Moment bounds for ions of spin 1 and 3/2 joined by a ligand at 150°

The cluster has seven orbitals and nine electrons, with model parameters in eV:
- ion A: orbitals d₁ and d₂ at ε = −5.4; U = 5, J = 0.8
- ligand L: orbitals x and y at ε = −6; U = 3, J = 0.6
- ion B: orbitals d₁, d₂ and d₃ at ε = −8.8; U = 5, J = 0.8
Each atom has Σ εᵢnᵢ + U Σ nᵢ↑nᵢ↓, plus Kanamori's (U − 5J/2)nᵢnⱼ − 2J Sᵢ·Sⱼ + J(c†ᵢ↑c†ᵢ↓cⱼ↓cⱼ↑ + h.c.) for each pair of its orbitals. The hopping −t Σσ (c†ᵢσ cⱼσ + h.c.) has t = 1.45 for A(d₁)–L(x); t = −1.45 for B(d₁)–L(x); t = 0.39 for A(d₁)–L(y) and B(d₁)–L(y).

E(S) is this finite model's lowest energy with total spin S, measured from −38.8 eV, the rounded minimum without hopping. Do high-degree operators on single atoms or bilinears between atoms give the better lower bound?

Bounds are rounded outwards (lower ones down, upper ones up). Gaps and percentages come from the printed numbers, and those marked ≤ are rounded up.

Writing n(s) for n electrons with spin s, the interacting atoms have these lowest energies at and near their fillings:
- A: 1(1/2) at −5.4; 2(0) at −6.6; 2(1) at −8.2; 3(1/2) at −5.2
- L: 2(0) at −9.6; 2(1) at −10.8; 3(1/2) at −12; 4(0) at −12
- B: 2(0) at −13.4; 2(1) at −15; 3(1/2) at −16.2; 3(3/2) at −18.6; 4(0) at −14; 4(1) at −15.6

Without hopping, a lowest state has 2(1) on A, 4(0) on L and 3(3/2) on B, at −8.2 − 12 − 18.6. With it, numerical eigenvectors give E(1/2) ≤ −1.3329, E(3/2) ≤ −1.2705 and E(5/2) ≤ −1.1325. For certified lower bounds we minimize ⟨H⟩ over symmetric moments that make ⟨X†Y⟩ positive semidefinite for X and Y in one list for the whole cluster, in a state annihilated by Σnᵢ − 9, by the total Sᶻ − S and S⁺, and by operators that lead to an impossible sector. The list always has 1, c, c† and the bilinears within each atom.

One route adds the bilinears between atoms, which gives the D, Q and G conditions. The other makes each interacting atom's density matrix positive, and adds the spin-½ parts of its cubic operators c†cc and quintic ones c†c†ccc, with adjoints, in which just one orbital, a hopping one, appears an odd number of times. For example, with A's orbitals numbered in order, the commutator of c₁↑ with that atom's energy is −5.4c₁↑ + 5n₁↓c₁↑ + 2.6n₂↑c₁↑ + 3.4n₂↓c₁↑ − 0.8S⁻₂c₁↓ + 0.8c†₁↓c₂↓c₂↑. Spin dressing adds Sᶻc↑ + S⁻c↓, with an ion's spin and another atom's hopping electron.

constraints | moments for each S | seconds | E(1/2) ≥ | E(3/2) ≥ | E(5/2) ≥ | gap/|E(1/2)|
atomic density matrices | 211, 211, 211 | 0.7 | −2.124 | −1.871 | −1.1389 | 59%
those + cubic | 451, 451, 451 | 2.3 | −1.4179 | −1.3705 | −1.1326 | 6.4%
those + cubic + quintic | 1335, 1335, 1335 | 24 | −1.3994 | −1.3566 | −1.1326 | 5.0%
DQG | 359, 359, 359 | 1.1 | −1.3523 | −1.2708 | −1.1326 | 1.5%
DQG + atomic density matrices | 409, 409, 409 | 2.2 | −1.3520 | −1.2708 | −1.1326 | 1.4%
both routes | 1453, 1453, 1453 | 32 | −1.3442 | −1.2707 | −1.1326 | 0.85%
both + spin dressing | 1807, 1807, 1807 | 63 | −1.3368 | −1.2707 | −1.1326 | 0.29%

For the doublet, which hopping takes down to −1.33 eV, the atomic route leaves 3.4 times the gap that DQG does. The trial states put the quartet 62.4 meV above the doublet, and the table proves at least 62.2 meV. These are some uncertified optimal moments for S = 1/2, each rounded on its own, where a hop is Σσ (c†c + h.c.).

mean of | first row | with cubic | DQG | last row | trial state, symmetrized
electrons in A(d₁) | 1.000 | 1.050 | 1.154 | 1.153 | 1.152
electrons in A(d₂) | 1.122 | 1.140 | 1.001 | 1.000 | 1.000
electrons in L(x) | 1.577 | 1.673 | 1.691 | 1.697 | 1.699
electrons in L(y) | 1.986 | 1.976 | 1.989 | 1.988 | 1.988
electrons in B(d₁) | 1.000 | 1.085 | 1.164 | 1.162 | 1.161
electrons in B(d₂) | 1.157 | 1.038 | 1.000 | 1.000 | 1.000
spin squared on A | 1.847 | 1.701 | 1.772 | 1.782 | 1.785
spin squared on B | 3.199 | 3.415 | 3.422 | 3.434 | 3.439
hop A(d₁)–L(x) | 1.155 | 0.859 | 0.827 | 0.811 | 0.806
hop A(d₁)–L(y) | 0.110 | 0.198 | 0.114 | 0.122 | 0.123
hop L(x)–B(d₁) | −1.155 | −0.823 | −0.817 | −0.801 | −0.797
hop L(y)–B(d₁) | 0.110 | 0.188 | 0.111 | 0.120 | 0.121
spin product of A and B | −1.992 | −2.071 | −2.123 | −2.140 | −2.145

Scaling every hopping changes the comparison as follows, leaving out S = 5/2 (within 1 meV throughout).

S | factor | E(S) ≤ | with cubic | gap | DQG | gap
1/2 | 0.25 | −0.09300 | −0.09395 | 1.0% | −0.09316 | 0.17%
1/2 | 0.5 | −0.3620 | −0.3739 | 3.3% | −0.3642 | 0.61%
1/2 | 2 | −4.3744 | −4.687 | 7.1% | −4.4394 | 1.5%
1/2 | 4 | −11.9646 | −12.839 | 7.3% | −12.121 | 1.3%
3/2 | 0.25 | −0.092424 | −0.0936 | 1.3% | −0.092426 | ≤0.01%
3/2 | 0.5 | −0.35441 | −0.3683 | 3.9% | −0.35444 | ≤0.01%
3/2 | 2 | −4.24036 | −4.495 | 6.0% | −4.24081 | 0.011%
3/2 | 4 | −12.1419 | −12.413 | 2.2% | −12.1468 | 0.040%